Which solvable potential comes closest to the smeared Cornell potential for strangeonium?

In the continuum in three dimensions, H = −2∇² + V(r), in GeV and GeV⁻¹, for two quarks of mass 0.5, with V(r) = −0.6 erf(2r)/r + 0.18r. With n radial nodes, bound the levels (n = 0, ℓ = 3), (n = 2, ℓ = 1), (n = 0, ℓ = 4) and (n = 0, ℓ = 6) by pointwise comparison with solvable potentials. Errors, in brackets, are relative to the kinetic energy.

Bounds are rounded outwards (lower ones down, upper ones up). Errors and the gap come from the printed numbers.

Let U be V plus the centrifugal term. If U − W ≥ c everywhere, min–max puts each level above c plus W's level, and U − W ≤ c puts it below. Each c is proved in interval arithmetic, for rounded parameters. Only some of the forms tried are listed. On each side the last is the best, leaving aside any that barely improves on a simpler one. Errors are measured from the middle of the node count's interval.

For n = 0, ℓ = 3, U = −0.6 erf(2r)/r + 0.18r + 24/r², and a validated node count gives 1.94208 < E < 1.94209, with a kinetic energy near 0.706.
- The Coulomb form, W = 2[s(s − 1)/r² − b/r], has the level 2[−b²/(2n + 2s)²]. With s = 4 and b = 4.64: W = 24/r² − 9.28/r and U − W ≥ 2.4999, tightest at r ≈ 6.9. Adding 2[−(4.64/8)²] ≈ −0.6728 gives E ≥ 1.827 (16%).
- The Pöschl–Teller form, W = 2[α²s(s − 1)/sinh²(αr) − α²b(b + 1) sech²(αr)], has the level 2[−α²(b − s − 2n)²] if b > s + 2n. With α = 0.074, s = 3.7 and b = 16.3: W = 0.10941048/sinh²(0.074r) − 3.08835448 sech²(0.074r) and U − W ≥ 3.67736, tightest at r ≈ 5.3 and 9.1. Adding 2[−(0.074·12.6)²] ≈ −1.73874 gives E ≥ 1.9386 (0.49%).
- From below, the search found no gain from moving s away from 4 in the Coulomb form.
- The oscillator form, W = 2[s(s − 1)/r² + b²r²], has the level 2[b(4n + 2s + 1)]. With s = 4 and b = 0.0794: W = 24/r² + 0.01260872r² and U − W ≤ 0.5609, tightest at r ≈ 7.6. Adding 2[0.0794·9] ≈ 1.4292 gives E ≤ 1.991 (6.9%).
- The trigonometric Rosen–Morse form, W = 2[s(s − 1)α²/sin²(αr) − bα cot(αr)], has the level 2[−b²/(2n + 2s)² + α²(n + s)²] inside a wall at π/α. With α = 0.14, s = 4.95 and b = 4.58: W = 0.766458/sin²(0.14r) − 1.2824 cot(0.14r) and U − W ≤ 1.41603, tightest at r ≈ 5.1 and 8.9. Adding 2[0.693² − (4.58/9.9)²] ≈ 0.53245 gives E ≤ 1.9485 (0.91%).
- From above, the search found no gain from moving s away from 4 in the oscillator form.
The gap is 1.4%. This is how far the two best curves lie from U:
r | 3.8 | 5.4 | 7.2 | 9.3 | 12
probability inside r | 2% | 15% | 49% | 85% | 99%
Pöschl–Teller, below | 0.0195 | 0.00004 | 0.0017 | 0.0001 | 0.0217
trigonometric Rosen–Morse, above | 0.0279 | 0.0006 | 0.0029 | 0.0004 | 0.0556

For n = 2, ℓ = 1, U = −0.6 erf(2r)/r + 0.18r + 4/r², and a validated node count gives 2.3972 < E < 2.3973, with a kinetic energy near 0.864.
- Coulomb, with s = 2 and b = 4.62: W = 4/r² − 9.24/r and U − W ≥ 2.4941, tightest at r ≈ 6.9. Adding 2[−(4.62/8)²] ≈ −0.6670 gives E ≥ 1.827 (66%).
- Pöschl–Teller, with α = 0.08, s = 1.77 and b = 15.6: W = 0.01744512/sinh²(0.08r) − 3.314688 sech²(0.08r) and U − W ≥ 3.6004, tightest at r ≈ 2.4 and 11. Adding 2[−(0.08·9.83)²] ≈ −1.2368 gives E ≥ 2.363 (4.0%).
- Oscillator, with s = 2 and b = 0.0698: W = 4/r² + 0.00974408r² and U − W ≤ 0.7675, tightest at r ≈ 9.6. Adding 2[0.0698·13] ≈ 1.8148 gives E ≤ 2.583 (21%).
- Trigonometric Rosen–Morse, with α = 0.15, s = 2.96 and b = 3.55: W = 0.261072/sin²(0.15r) − 1.065 cot(0.15r) and U − W ≤ 1.6155, tightest at r ≈ 2.7 and 12. Adding 2[0.744² − (3.55/9.92)²] ≈ 0.8509 gives E ≤ 2.467 (8.1%).

For n = 0, ℓ = 4, U = −0.6 erf(2r)/r + 0.18r + 40/r², and a validated node count gives 2.25309 < E < 2.25310, with a kinetic energy near 0.801.
- Coulomb, with s = 5 and b = 6.16: W = 40/r² − 12.32/r and U − W ≥ 2.9048, tightest at r ≈ 8.1. Adding 2[−(6.16/10)²] ≈ −0.7589 gives E ≥ 2.145 (13%).
- Pöschl–Teller, with α = 0.064, s = 4.67 and b = 20.3: W = 0.1404018688/sinh²(0.064r) − 3.54213888 sech²(0.064r) and U − W ≥ 4.25156, tightest at r ≈ 6.1. Adding 2[−(0.064·15.63)²] ≈ −2.00128 gives E ≥ 2.2502 (0.36%).
- Oscillator, with s = 5 and b = 0.0734: W = 40/r² + 0.01077512r² and U − W ≤ 0.6815, tightest at r ≈ 8.7. Adding 2[0.0734·11] ≈ 1.6148 gives E ≤ 2.297 (5.5%).
- Trigonometric Rosen–Morse, with α = 0.12, s = 6.21 and b = 6.21: W = 0.93179808/sin²(0.12r) − 1.4904 cot(0.12r) and U − W ≤ 1.64741, tightest at r ≈ 6.2. Adding 2[0.7452² − (6.21/12.42)²] ≈ 0.61065 gives E ≤ 2.2581 (0.62%).

For n = 0, ℓ = 6, U = −0.6 erf(2r)/r + 0.18r + 84/r², and a validated node count gives 2.81522 < E < 2.81523, with a kinetic energy near 0.978.
- Coulomb, with s = 7 and b = 9.71: W = 84/r² − 19.42/r and U − W ≥ 3.681, tightest at r ≈ 10. Adding 2[−(9.71/14)²] ≈ −0.9621 gives E ≥ 2.718 (9.9%).
- Pöschl–Teller, with α = 0.05, s = 6.55 and b = 29.4: W = 0.1817625/sinh²(0.05r) − 4.4688 sech²(0.05r) and U − W ≥ 5.42382, tightest at r ≈ 8.2. Adding 2[−(0.05·22.85)²] ≈ −2.61061 gives E ≥ 2.8132 (0.21%).
- Oscillator, with s = 7 and b = 0.0654: W = 84/r² + 0.00855432r² and U − W ≤ 0.8907, tightest at r ≈ 11. Adding 2[0.0654·15] ≈ 1.9620 gives E ≤ 2.853 (3.9%).
- Trigonometric Rosen–Morse, with α = 0.094, s = 8.8 and b = 10.1: W = 1.21300608/sin²(0.094r) − 1.8988 cot(0.094r) and U − W ≤ 2.10822, tightest at r ≈ 8.3 and 13. Adding 2[0.8272² − (10.1/17.6)²] ≈ 0.709881 gives E ≤ 2.8182 (0.30%).

By these comparisons, the step from (n = 0, ℓ = 4) up to (n = 2, ℓ = 1) is between 0.10 and 0.22, which proves their order.